Free energy of the spin-1 Ising antiferromagnet in a field on the hexagonal diamond lattice

The infinite hexagonal diamond lattice has sites A, B, C and D in each cell (x,y,z). The bonds are A–B, A–B(−1,0,0), A–B(0,−1,0), A–D(0,0,−1), B–C, C–D, C–D(1,0,0), C–D(0,1,0) and their translates, where a bare letter means cell 0. Each site has a spin σ = +1, 0 or −1. The Boltzmann weight has a factor (4/5)^(σᵢσⱼ) for each bond and (4/3)^σᵢ for each site. Z sums these weights on a box of N sites with free boundaries. Bound p = lim (ln Z)/N, which is −βf per site.

Bounds are rounded outwards (lower ones down, upper ones up), and the gaps between them come from the printed numbers.

Give the states +, 0, − independent probabilities (2/5, 1/3, 4/15) on every site. By Gibbs–Bogoliubov, p is at least any state's entropy plus its mean log weight, here 1.0852 + 0.0356 ln(4/5) + (2/15) ln(4/3), so p ≥ 1.1156.

Order the sites by z, then y, then x, then letter, and write the weight as a product of one factor W per site, which depends on that site and on a few earlier ones, its shield. Summing over the last site turns its W into a number R(shield), and so on backwards, so each site multiplies Z by between min R and max R. Moving a positive factor from some sites in one W to their translates in another leaves p unchanged, and can make R more even. Each site is numbered 0, and its shield 1, 2, … is the first k of its list, but always includes those before the semicolon, with which it interacts.
A: B(−1,0,0), B(0,−1,0), D(0,0,−1); D(0,1,−1), B(1,−1,0), D(1,0,−1), C(−1,0,0)
B: A; D(0,1,−1), B(1,−1,0), D(1,0,−1), C(−1,0,0), C(1,−1,0), C(0,−1,0)
C: B; C(−1,0,0), C(1,−1,0), C(0,−1,0), C(2,−1,0), D(1,1,−1), D(1,−1,0)
D: C, C(−1,0,0), C(0,−1,0); D(−1,0,0), D(1,−1,0), D(0,−1,0), C(1,−1,0)

With nothing moved, only the sites that interact with site 0 matter.
A: W = (4/5)^(σ₀σ₁ + σ₀σ₂ + σ₀σ₃) · (4/3)^σ₀. The 27 sums run from R(++−) = 1.0667 + 1 + 0.9375 ≈ 3.004 to R(−−−) = 2.604 + 1 + 0.384 = 3.988.
B: W = (4/5)^(σ₀σ₁) · (4/3)^σ₀, so R(+) = 16/15 + 1 + 15/16 = 721/240, R(0) = 4/3 + 1 + 3/4 = 37/12, R(−) = 5/3 + 1 + 3/5 = 49/15.
C: W = (4/5)^(σ₀σ₁) · (4/3)^σ₀, so R(+) = 16/15 + 1 + 15/16 = 721/240, R(0) = 4/3 + 1 + 3/4 = 37/12, R(−) = 5/3 + 1 + 3/5 = 49/15.
D: W = (4/5)^(σ₀σ₁ + σ₀σ₂ + σ₀σ₃) · (4/3)^σ₀. The 27 sums run from R(++−) = 1.0667 + 1 + 0.9375 ≈ 3.004 to R(−−−) = 2.604 + 1 + 0.384 = 3.988.
Hence, rounding outwards, 3.004 × 721/240 × 721/240 × 3.004 ≤ e^(4p) ≤ 3.989 × 49/15 × 49/15 × 3.989, and 1.099 ≤ p ≤ 1.284.

At k = 1, move factors from 1 of A to 0 of B; 2 of A to 0 of B; 3 of A to 0 of D; 1 of B to 0 of A; 1 of C to 0 of B; 1 of D to 0 of C; 2 of D to 0 of C and 3 of D to 0 of C.
A: W = (4/5)^(σ₀σ₁ + σ₀σ₂ + σ₀σ₃) · (4/3)^σ₀ · (27/26)^(σ₁ + σ₂ + σ₃) · (33/34)^σ₀. The 27 sums run from R(+0−) = 1.294 + 1 + 0.773 = 3.067 to R(+++) = 0.742 + 1.120 + 1.690 = 3.552.
B: W = (4/5)^(σ₀σ₁) · (4/3)^σ₀ · (26/27)^(2σ₀) · (34/33)^σ₁ · (34/35)^σ₀, so R(+) = 0.9900 + 1.0303 + 1.0723 ≈ 3.093, R(0) = 1.201 + 1 + 0.833 = 3.034, R(−) = 1.457 + 0.971 + 0.646 = 3.074.
C: W = (4/5)^(σ₀σ₁) · (4/3)^σ₀ · (35/34)^σ₁ · (27/28)^(3σ₀), so R(+) = 0.985 + 1.029 + 1.076 = 3.090, R(0) = 1.196 + 1 + 0.836 = 3.032, R(−) = 1.452 + 0.971 + 0.650 = 3.073.
D: W = (4/5)^(σ₀σ₁ + σ₀σ₂ + σ₀σ₃) · (4/3)^σ₀ · (26/27)^σ₀ · (28/27)^(σ₁ + σ₂ + σ₃). The 27 sums run from R(+0−) = 1.284 + 1 + 0.779 = 3.063 to R(+++) = 0.733 + 1.115 + 1.697 = 3.545.
Hence, rounding outwards, 3.066 × 3.033 × 3.031 × 3.062 ≤ e^(4p) ≤ 3.553 × 3.093 × 3.091 × 3.545, and 1.114 ≤ p ≤ 1.198.

Next, arbitrary moved factors are optimized for each side separately, the lower one by a local search. The upper bound is then the Markov entropy decomposition, which replaces the entropy per site by that of a site given its shield. Gaps are relative to Δ = p − 1.0986, the gain over uniformly random states, which is 0.0392 at the midpoint of the best bounds.
k | shield states | p ≥ | p ≤ | gap/Δ | time
1 | 60 | 1.123 | 1.170 | 120% | 0.2 s
2 | 72 | 1.124 | 1.154 | 77% | 0.2 s
3 | 108 | 1.125 | 1.152 | 69% | 0.2 s
4 | 324 | 1.1349 | 1.1408 | 15% | 0.4 s
5 | 972 | 1.1355 | 1.1400 | 11% | 0.8 s
6 | 2,916 | 1.1363 | 1.1391 | 7.1% | 3 s
7 | 8,748 | 1.1371 | 1.1384 | 3.3% | 17 s

The Bethe approximation, 1.1376, is not excluded by the bounds. At k = 4, the upper bound is 1.284 with nothing moved, 1.1692 with one-site factors, 1.1412 with pairs and 1.1408 with triples, as with all factors.

The local distribution that attains the k = 7 upper bound has, uncertified, ⟨σᵢσⱼ⟩ = −0.093 and ⟨σᵢ⟩ = 0.114, against 0.018 and 0.133 in the product state. With the weight (4/3)^(σᵢ) changed to w^(σᵢ), the bounds on p are these.
w | product state ≥ | k = 4 ≥ | k = 4 ≤
11/10 | 1.100 | 1.1201 | 1.1263
6/5 | 1.105 | 1.1249 | 1.1311
5/4 | 1.108 | 1.1283 | 1.1344
4/3 | 1.115 | 1.1349 | 1.1408
3/2 | 1.132 | 1.1513 | 1.1569
5/3 | 1.152 | 1.1707 | 1.1759
5/2 | 1.270 | 1.2854 | 1.2887